Rydberg blockade on a 23-site patch of the kagome lattice, at detuning Δ = 1

23 atoms sit on a triangular grid of spacing 1 (dots are empty):
 .   1   .   .   .
   2   .   .   .
 .   3   4   5   .
   .   6   .   .
 7   8   9  10  11
   .   .  12   .
13  14  15  16  17
   .  18   .   .
 .  19  20  21   .
  22   .   .   .
 .  23   .   .   .
A radius of 1.9 blockades 53 pairs. No such pair may be doubly excited. In units of half the Rabi frequency, H = −Σ σˣᵢ − Δk on the allowed configurations, where k counts excited atoms and Δ = 1. Bound the lowest energy E₀.

Bounds, including those on Hψ/ψ, ⟨k⟩ and the cliques' levels, are rounded outwards (lower ones down, upper ones up). Widths come from the printed bounds.

Keeping the blockade only inside the cliques {1,2,3}, {4,5,6}, {7,8}, {9,10,12}, {11,17}, {13,14,18}, {15,16}, {19,22,23}, {20,21} enlarges the space, which can only lower the energy. Each clique is then a superatom whose drive grows as √size, with lowest level −(1 + √(1 + 4×3))/2 > −2.303 and −(1 + √(1 + 4×2))/2 = −2, so E₀ ≥ −5×2.303 − 4×2 = −19.515.

Off-diagonal elements are ≤ 0, so E₀ ≥ min Hψ/ψ for any ψ > 0 (Barta). The N(k) configurations with k excitations leave at most F(k) atoms free to be excited. Take ψ = 0.86ᵏ. Then Hψ/ψ (last column) is lowest for an excited set that leaves the most free:
k | N | such a set | its free atoms | F | −k/0.86 − k − 0.86F ≥
0 | 1 | {} | {1…23} | 23 | −19.78
1 | 23 | {1} | {4…23} | 20 | −19.37
2 | 200 | {1,23} | {4…18,20,21} | 17 | −18.95
3 | 854 | {1,4,7} | {10,11,12,14…23} | 13 | −17.67
4 | 1956 | {1,4,10,17} | {7,8,13,14,15,18…23} | 11 | −18.12
5 | 2470 | {1,4,7,10,17} | {14,15,18…23} | 8 | −17.7
6 | 1702 | {1,4,8,10,13,17} | {15,19…23} | 6 | −18.14
7 | 608 | {1,4,8,10,13,15,17} | {19,21,22,23} | 4 | −18.58
8 | 100 | {1,4,8,10,13,15,17,21} | {19,22,23} | 3 | −19.89
9 | 6 | {1,4,8,10,13,15,17,19,21} | {} | 0 | −19.47
So this ψ gives E₀ ≥ −19.89. From above, ψ = 0.95ᵏ weights the rows by N×0.9025ᵏ ≈ 1, 20.8, 163, 628, 1298, 1479, 920, 297, 44.0, 2.38. The unrounded weights give ⟨k⟩ ≥ 4.6958, so E₀ ≤ −(1 + 2/0.95)⟨k⟩ ≤ −14.58.

Now let ψ be any function of k. Barta gives E₀ ≥ −18.29 if every ratio r(k) = ψ(k+1)/ψ(k) has F(k)r(k) ≤ 18.29 − k − k/r(k−1). Rounding each down:
  r(0) = 18.29/23 → 0.7952
  r(1) = (18.29 − 1 − 1/0.7952)/20 → 0.8016
  r(2) = (18.29 − 2 − 2/0.8016)/17 → 0.8114
  r(3) = (18.29 − 3 − 3/0.8114)/13 → 0.8917
  r(4) = (18.29 − 4 − 4/0.8917)/11 → 0.8912
  r(5) = (18.29 − 5 − 5/0.8912)/8 → 0.9599
  r(6) = (18.29 − 6 − 6/0.9599)/6 → 1.0065
  r(7) = (18.29 − 7 − 7/1.0065)/4 → 1.0838
  r(8) = (18.29 − 8 − 8/1.0838)/3 → 0.9695
and finally 18.29 − 9 − 9/0.9695 ≈ 0.0069 ≥ 0. This is a tridiagonal eigenproblem with squared off-diagonals (k+1)F(k) = 23, 40, 51, 52, 55, 48, 42, 32, 27. Rayleigh's upper bound replaces F(k) by its mean (k+1)N(k+1)/N(k), giving 23, 2²×200/23 ≈ 34.8, 3²×854/200 ≈ 38.4, 4²×1956/854 ≈ 36.6, 5²×2470/1956 ≈ 31.6, 6²×1702/2470 ≈ 24.8, 7²×608/1702 ≈ 17.5, 8²×100/608 ≈ 10.5, 9²×6/100 ≈ 4.86.

Or each excited atom brings its own factor:
atoms | neighbours | factor | true occupation ≈
1, 23 | 1: {2,3} | 0.95 | 0.42
2, 22 | 2: {1,3,4} | 0.7 | 0.13
5, 21 | 5: {4,6,10} | 0.95 | 0.39
7, 13 | 7: {6,8,13} | 0.95 | 0.34
11, 17 | 11: {10,12,17} | 0.95 | 0.34
3, 19 | 3: {1,2,4,6,8} | 0.7 | 0.10
4, 20 | 4: {2,3,5,6,9} | 0.95 | 0.26
8, 14 | 8: {3,6,7,9,12,14} | 0.95 | 0.30
9, 15 | 9: {4,6,8,10,12,15} | 0.95 | 0.32
10, 16 | 10: {5,6,9,11,12,16} | 0.95 | 0.25
6, 18 | 6: {3,4,5,7,8,9,10} | 0.27 | 0.01
12 | 12: {8,9,10,11,14,15,16,17} | 0.27 | 0.002
Of the 7920 configurations, none is worse than the first of these three:
  {2,6,12,18,22} excited, none free: −5 − 2/0.7 − 3/0.27 ≥ −18.969
  {1,4,8,10,13,15,17,19,21} excited, none free: −9 − 8/0.95 − 1/0.7 ≥ −18.850
  {1,4,8,10,13,15,17,21,22} excited, none free: −9 − 8/0.95 − 1/0.7 ≥ −18.850
So E₀ ≥ −18.969, against −19.89 with one factor.

Barta's and Rayleigh's bounds, each optimized separately, with parameters counted after symmetry and widths relative to the 6.562 that driving provably gains below −9:
  ψ(k), from the two tridiagonal eigenvalues (9 parameters): [−18.2895, −14.6726], 55%
  a factor per excited atom (12 parameters, 0.2 s): [−18.8390, −15.0933], 57%
  × a function of k (20 parameters, 0.2 s): [−17.6016, −15.1262], 38%
  × a factor per free atom (31 parameters, 0.5 s): [−16.2828, −15.4324], 13%
  × pair factors at distance 2 in the blockade graph (70 parameters, 7 s): [−16.0366, −15.4944], 8.3%
  eigenvector (all 7920 configurations): [−15.5621, −15.5620]

Eigenvectors also give E₀ ≥ −14.2347 at Δ = 0.75 and −17.0784 at 1.25. By concavity in Δ, the ground state's ⟨k⟩ lies between 4(15.562 − 14.2347) = 5.3092 and 4(17.0784 − 15.562) = 6.0656.